The B4–O5 spin correlation in boroxine from energy bounds alone

Boroxine, B₃H₃O₃, is the planar ring O–BH–O–BH–O–BH, numbered 1 to 6 in that order. The ring atoms lie on a circle in the yz plane, with z pointing from its centre to O1 and numbers increasing from +z towards +y, and outside bonds are radial. Its bonds, and their symmetric copies, are O1–B2 = 1.37 and B–H = 1.19 Å. Ĥ is the Coulomb Hamiltonian of 6 π electrons (36 more are frozen) in 6 orbitals: π₁² π₂² π₃² of Hartree–Fock (RHF) in cc-pVDZ, and the 3 virtual π combinations closest to the STO-3G space. Its rounded integrals define a finite-basis problem, not the continuum one. Energies are in mEh, with totals counted from E(RHF) = −300.708 Eh. The Fock levels are π₁ −640, π₂ −544, π₃ −544, π₄ 231, π₅ 231 and π₆ 352. Percentages are uncertified weights of vectors in excitations i → a of the RHF determinant (only the largest are listed).

ψ is the lowest of 95 ¹A₁ states (in C₂v), and A is the B4–O5 spin correlation, the scalar product of the π spins on the two atoms, averaged over its C₂v images. Operators are projected on these states. Atomic orbitals are the valence STO-3G functions, projected on the active orbitals and Löwdin-orthogonalized. Enclose ⟨A⟩ in ψ from the concavity of the lowest energy of Ĥ + λA, using a sharp floor under the second level and these trial states, found anew at each λ in fixed orbitals: configuration interaction truncated by excitation rank. Bounds are rounded outwards. Widths are taken from the printed bounds; other table entries, intermediate steps and diagnostics use unrounded values.

As exceptions, the worked example's bounds on ⟨A⟩, its δ, each λ* and ratios quoted in the text come from the printed numbers. The Ritz bound U is rounded up, and Temple's L down.

The RHF value is −0.0967. A's spectrum lies between A₋ = −0.5 and A₊ = 0.25. With ψ as a trial state, the lowest ¹A₁ level of Ĥ + λ(A + 0.1) obeys E₀(λ) ≤ E₀(0) + λ(⟨A⟩ + 0.1). So ⟨A⟩ is enclosed by a Ritz bound U ≥ E₀(0) and Temple's L = E − σ²/(β − E) ≤ E₀(±λ), where E and σ are a trial state's mean energy and spread. β is the second level (at λ = 0, 42% π₃ → π₅) rounded down, and is proved by an untimed Cholesky factorization after lifting the lowest state. λ is in mEh.

CISDT (64 functions) has U = −16.446. At λ = 100, L = −18.5991 − 20.941²/(451 + 18.5991) ≈ −19.533, so ⟨A⟩ ≥ −0.1 + (−19.533 + 16.446)/100 ≈ −0.131. At λ = −100, L = −15.3478 − 16.047²/(468 + 15.3478) ≈ −15.881, so ⟨A⟩ ≤ −0.1 + (−16.446 + 15.881)/100 ≈ −0.105.
λ | E | σ | β | L | ⟨A⟩
−500 | −19.808 | 11.2 | 448 | −20.075 | ≤ −0.092
−200 | −15.216 | 14.2 | 470 | −15.633 | ≤ −0.104
−100 | −15.348 | 16.0 | 468 | −15.881 | ≤ −0.105
−50 | −15.771 | 17.1 | 465 | −16.381 | ≤ −0.101
−20 | −16.146 | 17.8 | 463 | −16.808 | ≤ −0.081
0 | −16.447 | 18.3 | 461 | −17.148 | –
20 | −16.790 | 18.8 | 460 | −17.531 | ≥ −0.155
50 | −17.386 | 19.6 | 457 | −18.193 | ≥ −0.135
100 | −18.599 | 20.9 | 451 | −19.533 | ≥ −0.131
200 | −21.890 | 24.0 | 439 | −23.139 | ≥ −0.134
500 | −39.375 | 35.5 | 391 | −42.307 | ≥ −0.152

Summed over excited states, the uncertified curvature −E₀″(0) is χ = 2×0.0812²/479 (42% π₃ → π₅) + 2×0.0702²/489 (45% π₂ → π₄) + 2×0.100²/571 (84% π₁ → π₅) + 2×0.0508²/1094 (13% π₂² → π₅ π₆) + … ≈ 0.000107. If the uncertainty δ = U − L(0) = 0.702 and χ stayed constant, ±λ would give a width of 2δ/λ + χλ, which is least, 0.025, at λ* = √(1.404/0.000107) ≈ 110. Of the actual 0.026, rounding aside, about 47% comes from the errors of L, 42% from curvature and the rest from the error of U. Upper bounds E cannot replace L: doing so at λ = ±5 would claim [−0.11638, −0.11585], and miss the true −0.11650.

For each trial space, trying round λ in a range set by λ*, the excitation gap and A's spread, and with the width in units of 0.0198, the distance from RHF's −0.0967 to the uncertified true −0.1165:
trial | dimension | ms each | δ | λ* | best λ tried | lower | upper | width
RHF | 1 | <0.1 | 45 | 920 | ±500 | −0.29 | 0.00 | 15
CISD | 31 | <0.1 | 1.6 | 170 | ±200 | −0.141 | −0.100 | 2.1
CISDT | 64 | 0.2 | 0.70 | 110 | ±100 | −0.131 | −0.105 | 1.3
CISDTQ | 89 | 0.2 | 0.012 | 15 | ±20 | −0.1183 | −0.1148 | 0.18
CISDTQ5 | 94 | 0.2 | 0.0024 | 6.7 | ±5 | −0.1173 | −0.1157 | 0.081

From CISDT to CISDTQ5, δ shrinks 290-fold and the width 16-fold. The RHF value, −0.09671, is first excluded by CISD, and CISDTQ5 proves that correlation in this space lowers ⟨A⟩ by 0.0189 to 0.0206. ⟨A⟩ is negative, as CISD is the first to prove.